15 + 4 unequal charges on the sphere S³ with the Coulomb repulsion 1/r

19 classical particles lie on the unit sphere in ℝ⁴: 15 of kind A with charge q = 1 and 4 of kind B with charge q = 10. A pair at chord distance r has the energy qq′ times 1/r. Enclose the lowest total energy E₀.

Bounds are rounded outwards (lower ones down, upper ones up). Unless stated otherwise, gaps come from the printed bounds, and shares of the gap are rounded so that they add up.

With t = x·y = 1 − r²/2, two unit charges have f(t) = 1/(2 − 2t)^(1/2). The zonal polynomials of S³ are P₁ = t, P₂ = (4t² − 1)/3, P₃ = 2t³ − t, P₄ = (16t⁴ − 12t² + 1)/5, … By the addition theorem, Σ_ij z_i z_j P_k(t_ij) ≥ 0 for any weights z.

First take z = q. Then any h = Σ c_k P_k ≤ f with c₁, c₂, … ≥ 0 gives E₀ ≥ [3025c₀ − 415h(1)]/2, as Σq = 55 and Σq² = 415. That is the Delsarte–Yudin problem for M = 605/83 ≈ 7.289 equal particles. If their low multipoles vanished, a particle's partners would have Σ t^j = M⟨t^j⟩ − 1, with the uniform average ⟨t^j⟩, that is −1, 0.8223, −1, … The best h of degree m touches f at the nodes t of their Gauss or Radau rule, with weights w, and proves 207.5 Σ w f. The table uses the unrounded t and w.
m | t (w) | f(t) | lower bound
1 | −0.159 (6.29) | 0.6568 | 857.1
2 | −1 (0.82), −0.034 (5.47) | 0.5000, 0.6955 | 874.5

A single h touches f at the same t for all pairs, whatever their charges. Instead give pairs of the kinds a and b their own h_ab = c_ab + Σ G_k[a, b] P_k ≤ f. If the matrices G_k are positive semidefinite, each multipole term T_k = ½ Σ_ij q_i q_j G_k[a_i, a_j] P_k(t_ij) is nonnegative, and E is a constant plus Σ_pairs qq′(f − h_ab) + Σ T_k. A certificate of degree 4, checked in interval arithmetic, is
h_AA = 0.80209 + 0.5426 P₁ + 0.3962 P₂ + 0.2585 P₃ + 0.1028 P₄
h_AB = 0.76709 + 0.4076 P₁ + 0.1802 P₂ + 0.036 P₃ − 0.0103 P₄
h_BB = 0.72819 + 0.3062 P₁ + 0.082 P₂ + 0.0051 P₃ + 0.0011 P₄
The G_k pass an exact positivity test, with determinants 6.4×10⁻⁶, 1.6×10⁻⁵, 2.2×10⁻⁵, 7.0×10⁻⁶. The constant is qq′c_ab for each pair, less ½q² Σ_k G_k[a, a] for each particle:
E₀ ≥ 105 × 0.80209 + 600 × 0.76709 + 600 × 0.72819 − 7.5 × 1.3001 − 200 × 0.3944 = 892.7567.

Semidefinite programs give the best certificates. The middle columns are the dual optimum's nearest shell with at least 0.05 partners, as t (partners), and are uncertified.
degree | A around A | A around B | B around B | lower bound | seconds
1 | 0.097 (14) | −0.077 (15) | −0.283 (3) | 861.5 | 0.05
2 | 0.384 (10.82) | 0.1 (12.78) | −0.293 (3) | 883.5 | 0.07
4 | 0.635 (6.01) | 0.169 (11.67) | −0.288 (2.91) | 892.86 | 0.1
5 | 0.676 (4.89) | 0.211 (10.5) | −0.296 (2.97) | 894.525 | 0.1
9 | 0.682 (4.18) | 0.228 (10.53) | −0.302 (2.87) | 894.852 | 0.3
16 | 0.682 (4.17) | 0.228 (10.53) | −0.302 (2.87) | 894.852 | 0.5

The best of 800 numerical descents has its nearest pairs in these ranges (up to four in a row).
pairs | t (partners) | energy of all such pairs
A around A | 0.7 to 0.59 (4.27), 0.37 (0.4), 0.17 to 0.03 (2.8), −0.06 to −0.13 (0.93) | 85.3400
A around B | 0.31 to 0.21 (9.75), −0.28 (0.25), −0.39 to −0.47 (3.75), −0.91 to −0.95 (1.25) | 440.5154
B around B | −0.29 (1.5), −0.35 (1.5) | 369.5423
So 894.852 ≤ E₀ ≤ 895.398. Relative to the correlation energy (the 212.3 saved over random positions), the gap is 9.8% with a single h of degree 2, and with matrices 16% at degree 1, 5.6% at 2, 1.2% at 4, 0.41% at 5, 0.26% at 9 and 0.26% at 16.

From unrounded values, the last gap comes from T₆ (20%), T₅ (18%), f − h on AB pairs (16%), T₃ (13%) and other terms, each no larger (33% in all). In the degree-16 certificate, the top eigenvectors of G₁, G₂, …, times the charges, weight a B 7.27, 4.29, 1.26, −1.02, −1.89, −0.88, 1.52 times as much as an A, against the charge ratio 10.